Two strictly correlated electrons in a Gaussian dot with a power-law core

In the continuous plane, two electrons have a density ρ that is the sum of a part ∝ (1 + r²/4)⁻⁵, holding 0.25, and a part ∝ exp(−r²/9), holding 1.75. Pairs at distance d repel with w = 1/d − 1/√(d² + 16). V is the least mean repulsion of any plan, a joint distribution of the two positions with density ρ.

Bounds on the repulsion are rounded outwards (lower ones down, upper ones up). Gaps come from the printed numbers.

The distance is at most r₁ + r₂, with equality on opposite sides of the centre. Its mean is therefore at most ∫rρ ≈ 0.25·0.9817 + 1.75·2.659 ≈ 4.899, and as w is falling and convex, V ≥ w(∫rρ) ≥ 0.0460. Convexity also makes it best to match small radii with large ones, since swapping partners brings two distances closer together whenever one pair has both larger radii. With N(r) the mean number within r, the optimal plan has N(r₁) = t and N(r₂) = 2 − t, for t uniform in (0, 1). The two radii meet at r = 2.26.

To bound its energy, cut t into K equal slices. Since w is convex, a pair's mean repulsion in a slice is at least w at its mean distance (Jensen), and at most the chord of w there, drawn across all distances that the positions' ranges allow (w at the least, if they are unbounded). For K = 5, with the chords from unrounded radii:
t | inner radius | outer radius | mean distance | repulsion ≥ | ≤
0 to 0.2 | 0 to 0.732 | 4.42 to ∞ | 0.4712 + 5.286 | 0.0310 | 0.0586
0.2 to 0.4 | 0.732 to 1.13 | 3.65 to 4.42 | 0.936 + 4.00 | 0.0451 | 0.0475
0.4 to 0.6 | 1.13 to 1.51 | 3.11 to 3.65 | 1.321 + 3.366 | 0.0510 | 0.0528
0.6 to 0.8 | 1.51 to 1.88 | 2.66 to 3.11 | 1.696 + 2.881 | 0.0539 | 0.0555
0.8 to 1 | 1.88 to 2.26 | 2.26 to 2.66 | 2.07 + 2.46 | 0.0552 | 0.0567

Averaging over the slices, with the last upper bound standing for V in gap/V:
K | V ≥ | V ≤ | gap/V | time
1 | 0.0460 | 0.2244 | 375% | <0.01 s
2 | 0.0467 | 0.0850 | 81% | <0.01 s
5 | 0.04724 | 0.05422 | 15% | 0.01 s
20 | 0.04750 | 0.04817 | 1.4% | 0.03 s
100 | 0.047534 | 0.047590 | 0.12% | 0.2 s
500 | 0.0475383 | 0.0475440 | 0.012% | 0.8 s

The dual certificate is the Kantorovich potential u, with u′(r) = w′(r + f), where f is the partner's radius, and u(∞) = 0. Then u(r₁) + u(r₂) − w(d) is greatest on the plan, where it equals 0.1512, so V = ∫ρu − 0.1512. Uncertified values:
r | N(r) | f | w(r + f) | u(r) | u(f)
0.15 | 0.010 | 6.82 | 0.0190 | 0.1505 | 0.0197
0.34 | 0.049 | 5.67 | 0.0279 | 0.1487 | 0.0304
0.62 | 0.150 | 4.70 | 0.0377 | 0.1446 | 0.0443
0.94 | 0.301 | 3.98 | 0.0455 | 0.1383 | 0.0584
1.2 | 0.436 | 3.54 | 0.0497 | 0.1322 | 0.0688
1.5 | 0.595 | 3.12 | 0.0528 | 0.1245 | 0.0795
1.8 | 0.756 | 2.757 | 0.0545 | 0.1163 | 0.0894
2.1 | 0.915 | 2.43 | 0.0553 | 0.1079 | 0.0986
2.4 | 1.070 | 2.13 | 0.0553 | 0.0994 | 0.1071
2.9 | 1.310 | 1.677 | 0.0540 | 0.0855 | 0.1197
3.6 | 1.585 | 1.16 | 0.0492 | 0.0673 | 0.1331
4.7 | 1.850 | 0.621 | 0.0377 | 0.0443 | 0.1446